The saturation field of a Heisenberg magnet on a strip of three triangles

Site i has spin sᵢ and spin vector Sᵢ (ħ = 1). When −BΣᵢ Sᵢᶻ is added, the fully polarized state is a ground state exactly when B ≥ B*. Enclose B* for
  (a) H = 3S₁·S₂ + 2S₁·S₃ + S₂·S₃ + 2S₂·S₄ + S₃·S₄ + 3S₃·S₅ + 2S₄·S₅, with all spins 1
  (b) H = S₁·S₂ + S₁·S₃ + S₂·S₃ + S₂·S₄ + S₃·S₄ + S₃·S₅ + S₄·S₅, with all spins 1/2
  (c) H = S₁·S₂ + S₁·S₃ + S₂·S₃ + S₂·S₄ + S₃·S₄ + S₃·S₅ + S₄·S₅, with spin 1 on sites 1, 3 and 5; 1/2 on sites 2 and 4
  (d) H = S₁·S₂ + S₁·S₃ + S₂·S₃ + S₂·S₄ + S₃·S₄ + S₃·S₅ + S₄·S₅, with all spins 1

Bounds are rounded outwards (lower ones down, upper ones up). Percentages come from the rounded numbers as printed.

(a) Put nᵢ = sᵢ − Sᵢᶻ ≥ 0 and let J be the couplings. Counted from the polarized state, the energy is Σ Jnᵢnⱼ + Σ (B − Σⱼ Jsⱼ)nᵢ plus the transverse exchange. With |A|² = A†A, that exchange is the cross part of W/2, where
  W = (1/5)|5S₁⁺ + 3S₂⁺ + 2S₃⁺|² + (1/5)|3S₃⁺ + 2S₄⁺ + 5S₅⁺|² + (1/10)|−S₂⁺ + 2S₃⁺ − S₄⁺|² + (1/210)|21S₂⁺ + 19S₄⁺|² + (50/21)|S₄⁺|².
The rest of W is Σ κᵢSᵢ⁻Sᵢ⁺, and Sᵢ⁻Sᵢ⁺ = nᵢ(2sᵢ + 1 − nᵢ) ≤ 2sᵢnᵢ. Both W and Σ Jnᵢnⱼ are nonnegative and can be dropped. So no number of flips lowers the energy once B ≥ Σⱼ Jsⱼ + κᵢsᵢ at every site:
site | Σⱼ Jsⱼ | κᵢ | field
1 | 5 | 5 | 10
2 | 6 | 9/5 + 1/10 + 21/10 = 4 | 10
3 | 7 | 4/5 + 9/5 + 2/5 = 3 | 10
4 | 5 | 4/5 + 1/10 + 361/210 + 50/21 = 5 | 10
5 | 5 | 5 | 10
So B* ≤ 10.

One magnon, made by Σ uᵢSᵢ⁻, lowers the energy if B < Σ Jsᵢsⱼ(uᵢ − uⱼ)²/Σ sᵢuᵢ². With u = (−3, 1, 6, 0, −4),
  B* ≥ [5·4² + 2·9² + 5² + 2·1² + 6² + 3·10²]/[3² + 1² + 6² + 4²] = 605/62 ≥ 9.7580.

Hence 9.7580 ≤ B* ≤ 10, a gap of 2.5% of the lower bound. Numerically (uncertified) B* ≈ 9.7645, so the upper bound has 97% of the slack.

(b) Now
  W = (1/3)|3S₁⁺ + S₂⁺ + S₃⁺|² + (1/3)|S₃⁺ + S₄⁺ + 3S₅⁺|² + (1/3)|2S₂⁺ + S₃⁺ + 2S₄⁺|² + (1/3)|S₂⁺ − S₄⁺|².
It is enough that B reach these fields:
site | Σⱼ Jsⱼ | κᵢ | field
1 | 1 | 3 | 5/2
2 | 3/2 | 1/3 + 4/3 + 1/3 = 2 | 5/2
3 | 2 | 1/3 + 1/3 + 1/3 = 1 | 5/2
4 | 3/2 | 1/3 + 4/3 + 1/3 = 2 | 5/2
5 | 1 | 3 | 5/2
So B* ≤ 5/2.

With u = (−1, −1, 4, −1, −1),
  B* ≥ [5²]/[2·1² + (1/2)·4²] = 5/2 = 2.5. The bounds meet, so B* = 5/2 = 2.5.

(c) Now
  W = (1/10)|5S₁⁺ + 2S₂⁺ + 2S₃⁺|² + (1/10)|2S₃⁺ + 2S₄⁺ + 5S₅⁺|² + (1/5)|3S₂⁺ + S₃⁺ + 3S₄⁺|² + (4/5)|S₂⁺ − S₄⁺|².
It is enough that B reach these fields:
site | Σⱼ Jsⱼ | κᵢ | field
1 | 3/2 | 5/2 | 4
2 | 5/2 | 2/5 + 9/5 + 4/5 = 3 | 4
3 | 3 | 2/5 + 2/5 + 1/5 = 1 | 4
4 | 5/2 | 2/5 + 9/5 + 4/5 = 3 | 4
5 | 3/2 | 5/2 | 4
So B* ≤ 4.

With u = (−1, −1, 3, −1, −1),
  B* ≥ [3·4²]/[3·1² + 3²] = 4. The bounds meet, so B* = 4.

(d) Now
  W = (1/3)|3S₁⁺ + S₂⁺ + S₃⁺|² + (1/3)|S₃⁺ + S₄⁺ + 3S₅⁺|² + (1/3)|2S₂⁺ + S₃⁺ + 2S₄⁺|² + (1/3)|S₂⁺ − S₄⁺|².
It is enough that B reach these fields:
site | Σⱼ Jsⱼ | κᵢ | field
1 | 2 | 3 | 5
2 | 3 | 1/3 + 4/3 + 1/3 = 2 | 5
3 | 4 | 1/3 + 1/3 + 1/3 = 1 | 5
4 | 3 | 1/3 + 4/3 + 1/3 = 2 | 5
5 | 2 | 3 | 5
So B* ≤ 5.

With u = (−1, −1, 4, −1, −1),
  B* ≥ [4·5²]/[4·1² + 4²] = 5. The bounds meet, so B* = 5.